Choosing moments to bound the energy of the 2-vinylallyl radical in the Hubbard model

The molecule is C₅H₇, with the SMILES [CH2]C(=C)C=C. Its five carbons, numbered in that order, have one π orbital each, and the four bonds are 1–2–3, 4–5 and 2–4. The Hamiltonian is H = −t Σ hᵢⱼ + U Σ nᵢ↑nᵢ↓, where hᵢⱼ = Σσ (c†ᵢσ cⱼσ + h.c.) hops along a bond. Here t = 1 and U = 2, so energies are in units of t.

E₀ is the lowest energy of this finite lattice model with five π electrons. Which of 10 families of constraints raise a lower bound on it most?

Bounds are rounded outwards (lower ones down, upper ones up). Unless stated otherwise, gaps and percentages come from the printed numbers.

The Hückel levels are ±1.848, ±0.765 and 0, so five free electrons leave an open shell, with one in the orbital at 0, at a total of −5.23. With the interaction, the best determinant found gives E₀ ≤ −3.10239, and a numerical eigenvector of spin 1/2 over 100 determinants gives E₀ ≤ −3.41727. Their difference, 0.31488, serves as the correlation energy.

A ground state chosen with total Sᶻ = ½ makes the matrix ⟨A†B⟩ positive semidefinite for A, B in any list of operators, and has ⟨A†(Σnᵢ − 5)⟩ = ⟨A†(Sᶻ − ½)⟩ = 0, so the least ⟨H⟩ under these conditions is a lower bound. The first list has 1, cᵢσ, nᵢ, nᵢ↑nᵢ↓, cᵢ↑cᵢ↓, the spins Sᵢ and their adjoints. Averaging over particle–hole conjugation and the symmetry (1↔3) leaves 63 unknown moments, and the bound is −5.22626, which up to rounding is no better than dropping the interaction. No state has the optimal moments found. They make atom 2 empty, single and double with probabilities p₀ = 0.000, p₁ = 1.000 and p₂ = 0.000, for which Cauchy–Schwarz limits √(⟨h₁₂⟩² + ⟨h₂₃⟩² + ⟨h₂₄⟩²) to √(8p₁)(√p₀ + √p₂) = 0.00, yet they have √(1.307² + 1.307² + 0.765²) = 2.00.

At atom 2 the equations of motion are
  [c₂↑, H] = −c₁↑ − c₃↑ − c₄↑ + 2n₂↓c₂↑,
  [n₂↓c₂↑, H] = 2n₂↓c₂↑ − (n₂↓c₁↑ − S⁻₂c₁↓ + c†₁↓c₂↑c₂↓) − (n₂↓c₃↑ − S⁻₂c₃↓ + c†₃↓c₂↑c₂↓) − (n₂↓c₄↑ − S⁻₂c₄↓ + c†₄↓c₂↑c₂↓).
They suggest some of these 10 candidates, each taken together with adjoints, spin-rotated images and i ↔ j:
- Hubbard operators: nᵢ↓cᵢ↑ on the 5 atoms
- bond hops: c†ᵢσ cⱼσ′ on the 4 bonds
- bond pairs: cᵢσ cⱼσ′ on the 4 bonds
- spin-dressed electrons: Sᶻᵢcⱼ↑ + S⁻ᵢcⱼ↓ on the 4 bonds
- charge-dressed electrons: nᵢcⱼ↑ on the 4 bonds
- spin-dressed Hubbard operators: Sᶻᵢ(nⱼ↓ − ½)cⱼ↑ + S⁻ᵢ(nⱼ↑ − ½)cⱼ↓ on the 4 bonds
- distant spin dressings: Sᶻᵢcₖ↑ + S⁻ᵢcₖ↓ on the 4 pairs i, k two bonds apart
- distant charge dressings: nᵢcₖ↑ on the 4 pairs i, k two bonds apart
- two-site density matrices: ρ ⪰ 0 on the 4 bonds
- stationarity conditions: ⟨[H, A†B]⟩ = 0, true of any eigenstate, for A and B of the form cᵢ↑ or nᵢ↓cᵢ↑

Each round tries every candidate left. The table gives the share of the remaining gap that it closes, and the best is kept. A row ends when its family is kept. We stop after six rounds. Figures for sets whose bounds aren't printed use unrounded values.

candidate | round 1 | round 2 | round 3 | round 4 | round 5 | round 6
Hubbard operators | 93%
bond hops | 91% | 25% | 30% | 14% | 13% | 18%
bond pairs | 62% | 0% | 0% | 0% | 0% | 0%
spin-dressed electrons | 0% | 76%
charge-dressed electrons | 70% | 43% | 27% | 24% | 21%
spin-dressed Hubbard operators | 1% | 20% | 41% | 44%
distant spin dressings | 0% | 53% | 72%
distant charge dressings | 16% | 18% | 4% | 9% | 10% | 56%
two-site density matrices | 58% | 14% | 7% | 3% | 4% | 13%
stationarity conditions | 0% | 1% | 2% | 1% | 1% | 1%

round | added | moments | largest block | seconds for the kept set | E₀ ≥ | gap/correlation energy
1 | Hubbard operators | 83 | 8 | 0.05 | −3.55034 | 42%
2 | spin-dressed electrons | 129 | 14 | 0.07 | −3.44933 | 10%
3 | distant spin dressings | 190 | 19 | 0.1 | −3.42631 | 2.9%
4 | spin-dressed Hubbard operators | 256 | 25 | 0.2 | −3.42237 | 1.6%
5 | charge-dressed electrons | 332 | 31 | 0.3 | −3.42131 | 1.3%
6 | distant charge dressings | 386 | 34 | 0.5 | −3.41906 | 0.57%

The spin-dressed electrons work together with the Hubbard operators: they raise the bound by under 0.001 in round 1, but by 0.10101 in round 2. Once the Hubbard operators are in, the gain from bond hops falls from 1.655 to 0.033. Leaving one family out of the final set multiplies its gap by 28 (Hubbard operators), 4.6 (spin-dressed electrons), 5.8 (distant spin dressings), 1.78 (spin-dressed Hubbard operators), 2.6 (charge-dressed electrons) and 2.3 (distant charge dressings).

Here are some uncertified moments of the optima found, beside the symmetry-averaged trial state's. Spin correlations are left out where the energy needn't fix them yet.

moment | round 1 | round 2 | round 6 | trial state
⟨n₁↑n₁↓⟩ | 0.080 | 0.100 | 0.105 | 0.106
⟨n₂↑n₂↓⟩ | 0.186 | 0.182 | 0.184 | 0.184
⟨n₄↑n₄↓⟩ | 0.145 | 0.159 | 0.160 | 0.161
⟨n₅↑n₅↓⟩ | 0.114 | 0.135 | 0.141 | 0.141
⟨h₁₂⟩ | 1.183 | 1.191 | 1.204 | 1.206
⟨h₂₄⟩ | 0.847 | 0.786 | 0.737 | 0.734
⟨h₄₅⟩ | 1.548 | 1.635 | 1.664 | 1.668
⟨S₁·S₂⟩ | – | −0.264 | −0.263 | −0.263
⟨S₂·S₄⟩ | – | −0.126 | −0.087 | −0.084
⟨S₄·S₅⟩ | – | −0.457 | −0.463 | −0.464

The mean occupations per one-electron orbital, each rounded on its own, are:

level | round 1 | round 2 | round 6 | trial state
−1.848 | 1.966 | 1.947 | 1.943 | 1.943
−0.765 | 1.778 | 1.850 | 1.867 | 1.869
0.000 | 1.000 | 1.000 | 1.000 | 1.000
0.765 | 0.223 | 0.150 | 0.133 | 0.131
1.848 | 0.034 | 0.053 | 0.057 | 0.057

With the multipliers checked in interval arithmetic, the families kept give −3.41906 ≤ E₀ ≤ −3.41727. For other values of U, here is the bracket with the first list and Hubbard operators, and the share of it that one more family closes.

U | 1 | 4 | 8 | 16
E₀ ≤ | −4.214 | −2.344 | −1.347 | −0.703
E₀ ≥ | −4.255 | −2.605 | −1.620 | −0.884
bond hops | 17% | 29% | 23% | 16%
bond pairs | 0% | 0% | 1% | 4%
spin-dressed electrons | 73% | 76% | 76% | 79%
charge-dressed electrons | 56% | 28% | 22% | 18%
spin-dressed Hubbard operators | 19% | 27% | 64% | 79%
distant spin dressings | 54% | 37% | 21% | 9%
distant charge dressings | 27% | 8% | 2% | 0.2%
two-site density matrices | 9% | 9% | 5% | 2%
stationarity conditions | 1% | 1% | 2% | 4%